An electron in a tetragonal nanocrystal with 20 facets

In nm, the crystal is cut out by x + y ≤ 8, x + 2z ≤ 9 and x + y + 2z ≤ 10, with their images under all sign changes and the exchange of x and y. Bound the lowest eigenvalue λ of the continuum −∇² with hard walls, and the confinement energy 38.1λ/m meV for an effective mass of m = 0.04 electron masses.

Bounds are rounded outwards (lower ones down, upper ones up). Gaps, percentages and energies in meV come from the printed bounds.

facet | copies | corners | area | distance from (0, 0, 0) | copies×area/distance
x + y = 8 | 4 | (8, 0, −1/2), (7, 1, −1), (1, 7, −1), (0, 8, −1/2), (0, 8, 1/2), (1, 7, 1), (7, 1, 1), (8, 0, 1/2) | 15√2 | 4√2 | 15
x + 2z = 9 | 8 | (1, −1, 4), (7, −1, 1), (8, 0, 1/2), (7, 1, 1), (1, 1, 4), (0, 0, 9/2) | 7√5 | 9√5/5 | 280/9
x + y + 2z = 10 | 8 | (1, 1, 4), (7, 1, 1), (1, 7, 1) | 9√6 | 5√6/3 | 216/5

The volume is 160 + 168 + 240 = 568, and a ball of that volume has a lower level (Faber–Krahn), so λ ≥ 0.3739. A trial state that is constant on scaled copies of the surface gives λ ≤ π²Σ(area/distance)/(3×volume) ≈ π²×89.311/(3×568.00), at most 0.5173.

The section at height z or −z has the area S = 128 for 0 ≤ z ≤ 1/2, 124 + 16z − 16z² for 1/2 ≤ z ≤ 1, 196 − 80z + 8z² for 1 ≤ z ≤ 4 and 324 − 144z + 16z² for 4 ≤ z ≤ 9/2. By Faber–Krahn in the plane it costs at least V = (2.4048255…)²π/S, so the lowest level of −f″ + Vf is a lower bound. With each slab's least V, integrate −f″ + Vf = 0.338f downwards from f(9/2) = 0:

down to z | largest S | V ≥ | −f′/f
4.25 | 1.000 | 18.1 | 5.38
4 | 4.000 | 4.54 | 2.84
3.75 | 8.500 | 2.13 | 1.94
3.5 | 14.00 | 1.29 | 1.47
3.25 | 20.50 | 0.886 | 1.18
3 | 28.00 | 0.648 | 0.972
2.75 | 36.50 | 0.497 | 0.814
2.5 | 46.00 | 0.394 | 0.688
2.25 | 56.50 | 0.321 | 0.584
2 | 68.00 | 0.267 | 0.494
1.75 | 80.50 | 0.225 | 0.414
1.5 | 94.00 | 0.193 | 0.342
1.25 | 108.5 | 0.167 | 0.276
1 | 124.0 | 0.146 | 0.213
0.75 | 127.0 | 0.143 | 0.155
0.5 | 128.0 | 0.141 | 0.102
0.25 | 128.0 | 0.141 | 0.051
0 | 128.0 | 0.141 | 0.0018

With no node and f still growing at the middle, λ ≥ 0.338. Among states even under x → −x, y → −y and z → −z, Liu's Crouzeix–Raviart bound (19658 faces) puts the first two levels above 0.420 and 0.98. Given the second, Lehmann–Goerisch turns each Ritz upper bound into a lower one, here with polynomials on 108 tetrahedra:

degree | functions | lower | upper | gap/upper | time
2 | 129 | 0.435 | 0.455 | 4.4% | 30 ms
3 | 450 | 0.44329 | 0.44396 | 0.15% | 60 ms
4 | 1086 | 0.44355 | 0.44368 | 0.029% | 0.1 s
6 | 3735 | 0.443608 | 0.443631 | 0.0052% | 0.8 s

With 0.443608 ≤ λ ≤ 0.443631, the energy is 422.536 to 422.559 meV, of which Faber–Krahn proves 84% and the slices 76%. The lowest level that is odd under x → −x lies in [0.78883, 0.78917], by the same method, so it is 328.80 to 329.15 meV higher. The lowest level that is odd under z → −z lies in [1.10767, 1.10831], by the same method, so it is 632.49 to 633.13 meV higher.